Completing the square for a sech-type well in four-dimensional hyperbolic space

(a) A particle in four-dimensional hyperbolic space of curvature −1 has H = −∇² + V with V = −60 sech⁴r + 2 sech⁶r (ħ²/2m = 1), where r is the distance from a fixed point. E₀ is its lowest energy. Bound E₀ from below by factorizing H, and from above by a trial state.
(b) As in (a), with V = −60 sech⁴r + 6 sech⁶r.
(c) As in (a), with V = −60 sech⁴r + 10 sech⁶r.

Bounds are rounded outwards (lower ones down, upper ones up). Gaps, and the percentages by which bounds miss, come from the rounded numbers as printed.

(a) The ground state has no node, so work among radial states. Here ∇²ψ = ψ″ + 3ψ′ coth r, with weight sinh³r. Put y = sech²r ∈ (0, 1], so that y′ = −2y tanh r, tanh²r = 1 − y and V = 2y³ − 60y².

For real W(r), integrating ‖ψ′ + Wψ‖² by parts gives H = A†A + U, with A = d/dr + W and U = V + div W − W², where div W = W′ + 3W coth r. As A†A ≥ 0, E₀ ≥ inf U, and a number lies under U if the difference can be written with no negative term.

With W = ay tanh r, U = ay + (−a² + 3a − 60)y² + (a² + 2)y³, and inf U is largest near a = 10.3. For W = 11y tanh r,
  div W = 11y + 33y² and W² = 121y² − 121y³
  U = 11y − 148y² + 123y³
  U + 47/2 = 47/2 + 11y − 148y² + 123y³ = (y − 3/4)²(463/16 + 123y) + (121/16)(y − 43/44)² ≥ 0
so E₀ ≥ −47/2 = −23.5.

With W = (a + by) tanh r, U = 3a − a² + (a² − 2ab + a + b)y + (2ab − b² + 3b − 60)y² + (b² + 2)y³, and inf U is largest near a = 6.26 and b = 3.24. For W = (156/25 + 82y/25) tanh r,
  div W = 468/25 + 238y/25 + 246y²/25 and W² = 24336/625 + 1248y/625 − 3772y²/125 − 6724y³/625
  U = −12636/625 + 4702y/625 − 2498y²/125 + 7974y³/625
  U + 1023/50 = (7974/625)y(y − 4/5)² + (1342/3125)(y − 3/4)² + 21/25000 + 31y/15625 ≥ 0
so E₀ ≥ −1023/50 = −20.46.

Upper bound. The mean energy of any trial state is at least E₀. The state ψ = (sech r)^a has ⟨yⁿ⁺¹⟩/⟨yⁿ⟩ = (2a + 2n − 3)/(2a + 2n + 1), and kinetic energy 4a²/(2a + 1). So ⟨H⟩ = 4a²/(2a + 1) − 60(2a − 1)(2a − 3)/((2a + 1)(2a + 3)) + 2(2a − 1)(2a − 3)/((2a + 3)(2a + 5)), which has a minimum near a = 8.62, and a = 17/2 gives E₀ ≤ 289/18 − 112/3 + 56/55 = −20057/990 < −20.259.

So −20.460 ≤ E₀ ≤ −20.259, a gap of 0.89% of the binding energy (22.5 below the continuum at 9/4). Numerically (uncertified) E₀ ≈ −20.2981. On the same scale the lower bounds −23.500 and −20.460 miss it by 14% and 0.72%, and the upper by 0.17%. In the numerical state, and for the last W, ⟨A†A⟩ makes up 1% of E₀ + 1023/50 and ⟨U + 1023/50⟩ the other 99%.

(b) Put y = sech²r ∈ (0, 1], so that y′ = −2y tanh r, tanh²r = 1 − y and V = 6y³ − 60y².

With W = ay tanh r, U = ay + (−a² + 3a − 60)y² + (a² + 6)y³, and inf U is largest near a = 9.87. For W = 9y tanh r,
  div W = 9y + 27y² and W² = 81y² − 81y³
  U = 9y − 114y² + 87y³
  U + 64/3 = 64/3 + 9y − 114y² + 87y³ = (y − 5/6)²(239/8 + 87y) + (9/8)(y − 13/18)² ≥ 0
so E₀ ≥ −64/3 > −21.334.

With W = (a + by) tanh r, U = 3a − a² + (a² − 2ab + a + b)y + (2ab − b² + 3b − 60)y² + (b² + 6)y³, and inf U is largest near a = 6.05 and b = 2.99. For W = (121/20 + 3y) tanh r,
  div W = 363/20 + 181y/20 + 9y² and W² = 14641/400 − 121y/400 − 273y²/10 − 9y³
  U = −7381/400 + 3741y/400 − 237y²/10 + 15y³
  U + 277/15 = 17/1200 + 3741y/400 − 237y²/10 + 15y³ = 15y(y − 79/100)² + (17/1200 − 9y/1000) ≥ 0
so E₀ ≥ −277/15 > −18.467.

Upper bound. The state ψ = (sech r)^a has ⟨yⁿ⁺¹⟩/⟨yⁿ⟩ = (2a + 2n − 3)/(2a + 2n + 1), and kinetic energy 4a²/(2a + 1). So ⟨H⟩ = 4a²/(2a + 1) − 60(2a − 1)(2a − 3)/((2a + 1)(2a + 3)) + 6(2a − 1)(2a − 3)/((2a + 3)(2a + 5)), which has a minimum near a = 8.20, and a = 8 gives E₀ ≤ 256/17 − 11700/323 + 390/133 = −41222/2261 < −18.231.

So −18.467 ≤ E₀ ≤ −18.231, a gap of 1.2% of the binding energy (20.5 below the continuum at 9/4). Numerically (uncertified) E₀ ≈ −18.2717. On the same scale the lower bounds −21.334 and −18.467 miss it by 15% and 0.95%, and the upper by 0.20%. In the numerical state, and for the last W, ⟨A†A⟩ makes up 1% of E₀ + 277/15 and ⟨U + 277/15⟩ the other 99%.

(c) Put y = sech²r ∈ (0, 1], so that y′ = −2y tanh r, tanh²r = 1 − y and V = 10y³ − 60y².

With W = ay tanh r, U = ay + (−a² + 3a − 60)y² + (a² + 10)y³, and inf U is largest near a = 9.42. For W = 9y tanh r,
  div W = 9y + 27y² and W² = 81y² − 81y³
  U = 9y − 114y² + 91y³
  U + 96/5 = 96/5 + 9y − 114y² + 91y³ = (y − 4/5)²(1439/80 + 91y) + (1089/80)(y − 124/165)² ≥ 0
so E₀ ≥ −96/5 = −19.2.

With W = (a + by) tanh r, U = 3a − a² + (a² − 2ab + a + b)y + (2ab − b² + 3b − 60)y² + (b² + 10)y³, and inf U is largest near a = 5.84 and b = 2.72. For W = (35/6 + 8y/3) tanh r,
  div W = 35/2 + 17y/2 + 8y² and W² = 1225/36 − 35y/12 − 24y² − 64y³/9
  U = −595/36 + 137y/12 − 28y² + 154y³/9
  U + 497/30 = 7/180 + 137y/12 − 28y² + 154y³/9 = (154/9)y(y − 9/11)² + (7/180 − 5y/132) ≥ 0
so E₀ ≥ −497/30 > −16.567.

Upper bound. The state ψ = (sech r)^a has ⟨yⁿ⁺¹⟩/⟨yⁿ⟩ = (2a + 2n − 3)/(2a + 2n + 1), and kinetic energy 4a²/(2a + 1). So ⟨H⟩ = 4a²/(2a + 1) − 60(2a − 1)(2a − 3)/((2a + 1)(2a + 3)) + 10(2a − 1)(2a − 3)/((2a + 3)(2a + 5)), which has a minimum near a = 7.78, and a = 8 gives E₀ ≤ 256/17 − 11700/323 + 650/133 = −36802/2261 < −16.276.

A more flexible state does better. Take ψ = (1 + 2y)φ with φ = (sech r)^(13/2), so that ψ′/φ = (−13/2 − 17y) tanh r. Averaging over the normalized φ², ⟨yⁿ⁺¹⟩/⟨yⁿ⟩ = (n + 5)/(n + 7), so ⟨y⟩ = 5/7, ⟨y²⟩ = 15/28, ⟨y³⟩ = 5/12, ⟨y⁴⟩ = 1/3 and ⟨y⁵⟩ = 3/11. Then
  norm = ⟨1 + 4y + 4y²⟩ = 1 + 20/7 + 15/7 = 6
  kinetic = ⟨169/4 + 715y/4 + 68y² − 289y³⟩ = 169/4 + 3575/28 + 255/7 − 1445/12 = 7219/84
  potential = ⟨−60y² − 230y³ − 200y⁴ + 40y⁵⟩ = −225/7 − 575/6 − 200/3 + 120/11 = −28295/154
and E₀ ≤ (7219/84 − 28295/154)/6 = −90361/5544 < −16.298.

So −16.567 ≤ E₀ ≤ −16.298, a gap of 1.4% of the binding energy (18.6 below the continuum at 9/4). Numerically (uncertified) E₀ ≈ −16.3145. On the same scale the lower bounds −19.200 and −16.567 miss it by 16% and 1.4%, and the upper bounds −16.276 and −16.298 by 0.21% and 0.089%. In the numerical state, and for the last W, ⟨A†A⟩ makes up 2% of E₀ + 497/30 and ⟨U + 497/30⟩ the other 98%.